Weighted Anderson clusters for the spin-3/2 Heisenberg chain with three-site exchange

Each site n ∈ ℤ has a spin Sₙ of length 3/2 (ħ = 1), and

H = Σₙ [Sₙ·Sₙ₊₁ + 0.25 {Sₙ·Sₙ₊₁, Sₙ₊₁·Sₙ₊₂}],

where braces are an anticommutator. Bound the ground-state energy per site, e, by sharing each coupling among its copies in a finite cluster, equally and then optimally.

Gaps come from the printed, rounded bounds.

If the translates of K add up to H, then e is at least K's lowest level. All bounds are verified and rounded outwards. On S₁S₂S₃, equal shares give

K = (1/2) (S₁·S₂ + S₂·S₃) + (1/4) {S₁·S₂, S₂·S₃}.

For total spin 3/2, with S₁ + S₂ of length 0, 1, 2 or 3, the matrix is [[−15/8, −45√3/32, 0, 0], [−45√3/32, −15/16, −3√15/20, 0], [0, −3√15/20, −9/16, 21√35/160], [0, 0, 21√35/160, −15/4]]. The sectors of K begin at −0.84375 for total spin ½ (2 multiplets), −(45 + 6√193)/32 ≈ −4.0111 for 3/2 (4), −2.59375 for 5/2 (3), −0.84375 for 7/2 (2) and 4.78125 for 9/2 (1). So e ≥ −4.012.

On S₁…S₅, equal shares give

K = (1/4) (S₁·S₂ + S₂·S₃ + S₃·S₄ + S₄·S₅) + (1/12) ({S₁·S₂, S₂·S₃} + {S₂·S₃, S₃·S₄} + {S₃·S₄, S₄·S₅}).

The lowest sectors of K begin at −3.193 for total spin ½ (20 multiplets), −3.741 for 3/2 (34), −3.261 for 5/2 (36) and −2.582 for 7/2 (30). So e ≥ −3.741.

The lowest multiplet has ⟨S₁·S₂⟩ = −0.70, ⟨S₂·S₃⟩ = −0.58, ⟨S₃·S₄⟩ = −0.58 and ⟨S₄·S₅⟩ = −0.70; ⟨{S₁·S₂, S₂·S₃}⟩ = −12.13, ⟨{S₂·S₃, S₃·S₄}⟩ = −12.95 and ⟨{S₃·S₄, S₄·S₅}⟩ = −12.13. To first order, moving part of a positive coupling to a copy with a higher mean raises the level. Optimizing and rounding gives

K = 0.1 S₁·S₂ + 0.4 S₂·S₃ + 0.4 S₃·S₄ + 0.1 S₄·S₅ + 0.1 {S₁·S₂, S₂·S₃} + 0.05 {S₂·S₃, S₃·S₄} + 0.1 {S₃·S₄, S₄·S₅}.

The lowest sectors of K begin at −3.243 for total spin ½, −3.721 for 3/2, −3.257 for 5/2, −3.178 for 7/2 and −3.471 for 9/2. So e ≥ −3.721. This cluster's −3.720 in the table below uses the shares before rounding.

Matrix-product states of bond dimension χ give e ≤ −3.307 (χ = 2), −3.508 (χ = 4), −3.526 (χ = 8), −3.538 (χ = 16), −3.540 (χ = 32) and −3.541 (χ = 48). The table has each cluster's lower bound with equal shares, that level's total spin, and the bound with optimized shares. A gap is the distance to −3.541 as a fraction of |e| ≈ 3.541.

cluster | states | equal shares | total spin | gap | optimized | gap | time
S₁S₂S₃ | 64 | −4.012 | 3/2 | 13% | −4.012 | 13% | 0.01 s
S₁…S₄ | 256 | −4.833 | 0 | 36% | −4.012 | 13% | 0.02 s
S₁…S₅ | 1024 | −3.741 | 3/2 | 5.6% | −3.720 | 5.1% | 0.06 s
S₁…S₆ | 4096 | −4.269 | 0 | 21% | −3.675 | 3.8% | 0.3 s
S₁…S₇ | 16384 | −3.652 | 3/2 | 3.1% | −3.627 | 2.4% | 0.9 s

So −3.627 ≤ e ≤ −3.541. The lower bound comes from the row S₁…S₇, by a separate certificate that is not printed. On S₁…S₆ optimizing gains 0.594. With the rest kept equal, reweighting Sₙ·Sₙ₊₁ alone recovers 98% of the unrounded gain; {Sₙ·Sₙ₊₁, Sₙ₊₁·Sₙ₊₂} alone, 5% (separate gains need not add up).

On S₁…S₇, the rounded shares below, listed from left to right, prove e ≥ −3.628. This cluster's −3.627 in the table above uses the shares before rounding. At the optimum, some state of the lowest level gives all copies of a term one mean. The means are uncertified.

term | copies' means at equal shares | new shares | common mean at the optimum | trial state
Sₙ·Sₙ₊₁ | −0.73, −0.61, −0.59, −0.59, −0.61, −0.73 | 0.03, 0.21, 0.26, 0.26, 0.21, 0.03 | −0.623 | −0.637
{Sₙ·Sₙ₊₁, Sₙ₊₁·Sₙ₊₂} | −12.12, −12.12, −11.69, −12.12, −12.12 | 0.04, 0.05, 0.07, 0.05, 0.04 | −12.014 | −11.619

Periodic rings have the uncertified energies per site −3.0606 for 6 sites (above [−3.627, −3.541]), −2.9134 for 7 (above) and −3.6231 for 8 (inside).

With coupling J on {Sₙ·Sₙ₊₁, Sₙ₊₁·Sₙ₊₂}, the cluster S₁…S₅ has these rounded best shares. The upper bounds use χ ≤ 16.

J | equal-share bound | shares of Sₙ·Sₙ₊₁ | {Sₙ·Sₙ₊₁, Sₙ₊₁·Sₙ₊₂} | e ≥ | e ≤
0.125 | −2.287 | 0.2, 0.3, 0.3, 0.2 | 0.05, 0.025, 0.05 | −2.233 | −2.171
0.375 | −5.312 | 0.1, 0.4, 0.4, 0.1 | 0.15, 0.075, 0.15 | −5.292 | −5.011
0.5 | −6.901 | 0.1, 0.4, 0.4, 0.1 | 0.2, 0.1, 0.2 | −6.880 | −6.506
0.75 | −10.096 | 0, 0.5, 0.5, 0 | 0.3, 0.15, 0.3 | −10.071 | −9.513